Three proposed lower bounds for masses 2, 1 and ∞ and charges −1, −1/2 and 3

In the 3D continuum (ħ = 1), three particles with masses 2, 1 and ∞ and charges −1, −1/2 and 3 have
H = p₁²/4 + p₂²/2 + 1/(2r₁₂) − 3/r₁₃ − 3/(2r₂₃).
E is the bottom of the spectrum, with particle 3 fixed.
Test these claims.
(a) The state exp(−6r₁₃ − 3r₂₃/2) minimizes the rest of H, and any change to it costs energy, so adding its repulsion gives E ≥ −81/8 + (1/2)·1.392.
(b) In the bare ground state ⟨r₁₂⟩ ≤ 1.040, so Cauchy–Schwarz bounds 1/(2r₁₂) by (1/2)/1.040 times its projector, and E ≥ −81/8 + (1/2)/1.040.
(c) The exact ground state has ⟨1/r₁₂⟩ ≥ 1/(⟨r₁₃⟩ + ⟨r₂₃⟩), and 1s orbitals have ⟨r⟩ = 1/4 and 1, so E ≥ −81/8 + (1/2)/(1/4 + 1).

Final and intermediate bounds are rounded outwards (lower ones down, upper ones up), with their coefficients rounded in the safe direction. Gaps come from the printed bounds.

1. A trial state. Any state's mean energy bounds E from above. Put r₁₂ = x + y, r₁₃ = x + z, r₂₃ = y + z, with volume r₁₂r₁₃r₂₃ dx dy dz. For the weight exp(−αx − βy − γz), let Π = αβγ. In units of 1/Π³, the overlap (the integral of 1) is 2(α + β + γ)(αβ + αγ + βγ) − 4Π, and the integral of 1/r₁₂ is 2α²β² + (α + β + γ)Π. By parts, ψ = e^(−F) has ⟨p²⟩ = ⟨∇²F⟩/2. Take ψ = exp(−11r₁₃/2 − r₂₃).
ψ² has (α, β, γ) = (11, 2, 13), Π = 286 and overlap 2·26·191 − 4·286 = 8788. 1/r₁₂ gives 2·22² + 7436 = 8404, 1/r₁₃ gives 2·143² + 7436 = 48334 and 1/r₂₃ gives 2·26² + 7436 = 8788.
Then p₁² gives (11/2)·48334 = 265837 and p₂² gives 8788. The kinetic energy is (1/4)·265837 + (1/2)·8788 = 283413/4 and the net attraction is −(1/2)·8404 + 3·48334 + (3/2)·8788 = 153982.
Multiplying the exponents by λ gives ⟨H⟩ ≤ 8.0625λ² − 17.521λ. At λ ≈ 1.087, E ≤ −17.521²/(4·8.0625) ≤ −9.518.

2. A bound that holds. Without 1/(2r₁₂) the ground state is exp(−6r₁₃ − 3r₂₃/2), at −9 − 9/8 = −81/8, and the next level is 27/32 higher. The bare ground state has ⟨r₁₂⟩ = 3/12 + 3/3 − (3·6² + 7·6·(3/2) + 3·(3/2)²)/(2·(15/2)³) ≤ 1.040, so by Cauchy–Schwarz 1/(2r₁₂) is at least (1/2)/1.040 times its projector. That lifts this one state and leaves the next level where it is.
E ≥ −81/8 + min((1/2)/1.040, 27/32) = −1003/104 ≥ −9.645.

3. The claims.
(a) comes to −9.429, and is false: the trial state lies at least 0.089 below it. A small change costs only at second order, and lowers the repulsion at first order. First-order perturbation theory is an upper bound.
(b) comes to −9.645 (rounded down), and is sound. States orthogonal to the bare one get no repulsion from the projector, and start 27/32 higher, which is at least (1/2)/1.040 ≈ 0.4808.
(c) comes to −9.725. That's true, as E ≥ −9.645, but the argument fails. Those radii belong to the bare orbitals, and nothing here bounds the exact state's.

Result: −9.645 ≤ E ≤ −9.518. Relative to the trial state's total binding, 9.518, the gaps are 1.3% (Bazley) and 1.3% (claim (b)).